Model of an ion on sidebands of two modes with a Stark term and a Kerr term: fifth level of a sector

A doublet (σz = ±1, σ₊ = σ₋† = |↑⟩⟨↓|) couples to untruncated oscillators a and b. In units of a's quantum,
H = a†a + b†b + 1.5σz − 0.25σz a†a + 0.1a†²a² + 0.1(a²σ₊ + a†²σ₋) + 0.8(b†σ₊ + bσ₋).
Enclose the fifth-lowest eigenvalue E among the states that H connects to |1,0,↓⟩ (one quantum in a, none in b).

Bounds are rounded outwards (lower ones down, upper ones up). Gaps and percentage errors come from the printed numbers.

a²σ₊ annihilates |1,0,↓⟩, and b†σ₊ and a†²σ₋ alternately generate |1,0,↓⟩, |1,1,↑⟩, |3,1,↓⟩, |3,2,↑⟩, |5,2,↓⟩, …. In this chain d(n) = ⟨n|H|n⟩ and β(n) = ⟨n−1|H|n⟩², counting sites from 0.
|2j+1,j,↓⟩: d(2j) = (2j+1) + j − 1.5 + 0.25(2j+1) + 0.1(2j+1)(2j) = 0.4j² + 3.7j − 0.25, β(2j) = 0.01(2j+1)(2j).
|2j+1,j+1,↑⟩: d(2j+1) = (2j+1) + (j+1) + 1.5 − 0.25(2j+1) + 0.1(2j+1)(2j) = 0.4j² + 2.7j + 3.25, β(2j+1) = 0.64(j+1).
Thus d = −0.25, 3.25, 3.85, 6.35, 8.75, 10.25, 14.45, 14.95, … and β = 0, 0.64, 0.06, 1.28, 0.2, 1.92, 0.42, 2.56, ….

For any weight q > 0, a link can lower the energy by at most qψ(n)² + (β/q)ψ(n−1)², by a completed square. So H ≥ diag R, with R(n) = d(n) − q(n) − β(n+1)/q(n+1) and q(0) = 0. For the tail, q(2j) = 0.625(2j+1) and q(2j+1) = 0.625(j+1) give, for n ≥ 1,
R(2j) = 0.4j² + 3.7j − 0.25 − 0.625(2j+1) − 1.024 = 0.4j² + 2.45j − 1.899,
R(2j+1) = 0.4j² + 2.7j + 3.25 − 0.625(j+1) − 0.016(2j+2) = 0.4j² + 2.043j + 2.593.
Beyond site 7, R(n) ≥ R(8) = 14.301 ≥ x = 8.011, so there the pivots of H − x, eliminated inwards by p(n) = d(n) − x − β(n+1)/p(n+1), are at least q(n). From q(8) = 5.625, rounding down:
p(7): 6.939 − 0.72/5.625 → 6.811
p(6): 6.439 − 2.56/6.811 → 6.063
p(5): 2.239 − 0.42/6.063 → 2.169
p(4): 0.739 − 1.92/2.169 → −0.147
p(3): −1.661 + 0.2/0.147 → −0.301
p(2): −4.161 + 1.28/0.301 → 0.091
p(1): −4.761 − 0.06/0.091 → −5.421
p(0): −8.261 + 0.64/5.421 → −8.143
With four negative pivots, Sylvester's law of inertia allows at most four levels below x, so E ≥ 8.011.

Cutting the chain after site 7 can only raise each level (Ritz). At x = 8.013, rounding up:
p(7): 6.937 → 6.937
p(6): 6.437 − 2.56/6.937 → 6.068
p(5): 2.237 − 0.42/6.068 → 2.168
p(4): 0.737 − 1.92/2.168 → −0.148
p(3): −1.663 + 0.2/0.148 → −0.311
p(2): −4.163 + 1.28/0.311 → −0.047
p(1): −4.763 + 0.06/0.047 → −3.486
p(0): −8.263 + 0.64/3.486 → −8.079
Five are negative, so E < 8.013.

Likewise, with more digits and enough sites to converge, for levels 1 to 6:
level | uncoupled | lower | upper
1 | −0.25 | −0.4249 | −0.4248
2 | 3.25 | 3.1928 | 3.1929
3 | 3.85 | 3.6385 | 3.6386
4 | 6.35 | 6.6751 | 6.6752
5 | 8.75 | 8.0123 | 8.0124
6 | 10.25 | 10.9795 | 10.9796
Levels 2 and 3 stay at least 0.445 apart.

Levels 4 to 6 have the mean spacing D ≈ 2.15. Each row is a separate certificate, whose pivots keep more digits than the worked ones.
last site kept | lower (pivots) | upper (chain cut there) | gap/D | time
4 | 7.88 | 8.84 | 0.45 | 5 ms
5 | 8.005 | 8.031 | 0.012 | 4 ms
6 | 8.0100 | 8.0134 | 0.0016 | 4 ms
7 | 8.012292 | 8.012315 | 1.1e-5 | 4 ms
8 | 8.01230414 | 8.01230494 | 3.7e-7 | 4 ms
9 | 8.0123047442 | 8.0123047468 | 1.2e-9 | 4 ms

The uncertified eigenvector's largest weights are 65.3% on |5,2,↓⟩, 26.7% on |5,3,↑⟩ and 7.1% on |3,2,↑⟩, with ⟨a†a⟩ ≈ 4.85, ⟨b†b⟩ ≈ 2.26 and ⟨σz⟩ ≈ −0.323. Second-order perturbation theory about site 4 gives 8.75 + 0.2/2.4 − 1.92/1.5 ≈ 7.553, which is too low by 21% of D.